The hyperfine ground state of a metal ion with 17 nuclei

A spin 3/2, S₁, has H = Σ A S₁·I (model values, MHz) with 1 × ⁵⁹Co (I = 7/2, A = 50), 6 × ³¹P (I = 1/2, A = 24), 6 × ¹H (I = 1/2, A = 20), 1 × ³¹P (I = 1/2, A = 8), 1 × ¹⁹F (I = 1/2, A = 4) and 2 × ³¹P (I = 1/2, A = −1). Bound the lowest energy E₀.

Bounds are rounded outwards (lower ones down, upper ones up), term by term in the sums for δ. Errors come from the printed bounds.

E₀ is at least the sum of the minima of H's parts, and for spins a ≤ b a dot product lies between −a(b+1) and ab. Nucleus by nucleus, E₀ ≥ −50×(3/2)×(7/2 + 1) − 6×24×(1/2)×(3/2 + 1) − 6×20×(1/2)×(3/2 + 1) − 8×(1/2)×(3/2 + 1) − 4×(1/2)×(3/2 + 1) − 2×1×(3/2)×(1/2) = −684.

Call the groups' total spins S₂ to S₇. A star of bonds has no sign problem, so by Perron–Frobenius the ground state has each at its largest size, K = 7/2 for S₂, 6×1/2 = 3 for S₃, 6×1/2 = 3 for S₄, 1/2 for S₅, 1/2 for S₆ and 2×1/2 = 1 for S₇. Lieb–Mattis gives its total spin, S = |7/2 + 3 + 3 + 1/2 + 1/2 − 1 − 3/2| = 8. The collinear state gives E₀ ≤ −(3/2)×(50×7/2 + 24×3 + 20×3 + 8×1/2 + 4×1/2 + 1×1) = −471, and group by group E₀ ≥ −50×(3/2)×(7/2 + 1) − 24×(3/2)×(3 + 1) − 20×(3/2)×(3 + 1) − 8×(1/2)×(3/2 + 1) − 4×(1/2)×(3/2 + 1) − 1×(3/2)×1 = −618.

Slice the couplings into nested layers, each with one coupling to a sum of spins S(…):
  26 S₁·S₂ ≥ −26×(3/2)×(7/2 + 1) = −175.5
  4 S₁·S(2,3) ≥ −4×(3/2)×(13/2 + 1) = −45
  12 S₁·S(2,3,4) ≥ −12×(3/2)×(19/2 + 1) = −189
  4 S₁·S(2,3,4,5) ≥ −4×(3/2)×(10 + 1) = −66
  4 S₁·S(2…6) ≥ −4×(3/2)×(21/2 + 1) = −69
  −S₁·S₇ ≥ −1×(3/2)×1 = −1.5
So E₀ ≥ −546.

The negative couplings give at least −1.5, and the positive ones can be treated better. Split S₁ into 3 spins 1/2, and minimize each alone. For spin 1/2 and A > 0 the ground state has every group up and the central spin down, mixed with single flip-flops. Its energy is −ΣAK/2 − δ, where the secular equation reads δ = Σ A²K/(2ΣAK + 2δ − A). Here 2ΣAK = 626 and A²K = 50²×7/2 = 8750, 24²×3 = 1728, 20²×3 = 1200, 8²×1/2 = 32, 4²×1/2 = 8. The right side falls with δ, so upper and lower bounds alternate, starting from half the largest A:
  δ ≤ 25 gives δ ≥ 8750/626 + 1728/652 + 1200/656 + 32/668 + 8/672 ≥ 13.97 + 2.65 + 1.82 + 0.04 + 0.01 = 18.49
  δ ≥ 18.49 gives δ ≤ 8750/612.98 + 1728/638.98 + 1200/642.98 + 32/654.98 + 8/658.98 ≤ 14.28 + 2.71 + 1.87 + 0.05 + 0.02 = 18.93
  δ ≤ 18.93 gives δ ≥ 8750/613.86 + 1728/639.86 + 1200/643.86 + 32/655.86 + 8/659.86 ≥ 14.254 + 2.7 + 1.863 + 0.048 + 0.012 = 18.877
  δ ≥ 18.877 gives δ ≤ 8750/613.754 + 1728/639.754 + 1200/643.754 + 32/655.754 + 8/659.754 ≤ 14.257 + 2.702 + 1.865 + 0.049 + 0.013 = 18.886
So E₀ ≥ −1.5 − 3×(626/4 + 18.886) = −527.658.

From above, couple spins of sizes a and b to c (a ⊗ b → c), step by step. In a coupled state Sᵢ acts as gᵢS(X) (projection theorem), with g = 1 at first. Joining X to Y adds the energy G times the product S(X)·S(Y), where G = Σ A gᵢgⱼ over the bonds between them:
  Align S(2,3,4) to 19/2: g = 6/19 for spin 3 and 7/19 for spin 7/2.
  Align S(5,6) to 1: g = 1/2.
  S₁ with S(2,3,4), 3/2 ⊗ 19/2 → 8: product (72 − 3.75 − 99.75)/2 = −15.75, G = 50×(7/19) + 24×(6/19) + 20×(6/19) = 614/19, energy −19341/38; g scales by (3.75 − 15.75)/72 = −1/6 and 7/6.
  S(1,2,3,4) with S(5,6), 8 ⊗ 1 → 9: product (90 − 72 − 2)/2 = 8, G = 8×(−1/6)×(1/2) + 4×(−1/6)×(1/2) = −1, energy −8; g scales by (72 + 8)/90 = 8/9 and 1/9.
  S(1…6) with S₇, 9 ⊗ 1 → 8: product (72 − 90 − 2)/2 = −10, G = −1×(−4/27) = 4/27, energy −40/27.
So E₀ ≤ −19341/38 − 8 − 40/27 < −518.45, with S = 8.

Diagonalizing 268 states certifies −526.51 ≤ E₀ ≤ −526.50 MHz. Measured from the upper end, and relative to the 55.5 that it gains below the collinear state, the errors are 284% for nuclei, 165% for groups, 35% for layers, 2.1% for δ and 15% for the coupled state. At total Sᶻ = 8, ⟨Sᶻ⟩ ≈ −1.297 for S₁, 3.321 for S₂, 2.933 for S₃, 2.942 for S₄, 0.494 for S₅, 0.495 for S₆ and −0.889 for S₇, which add up to it apart from rounding.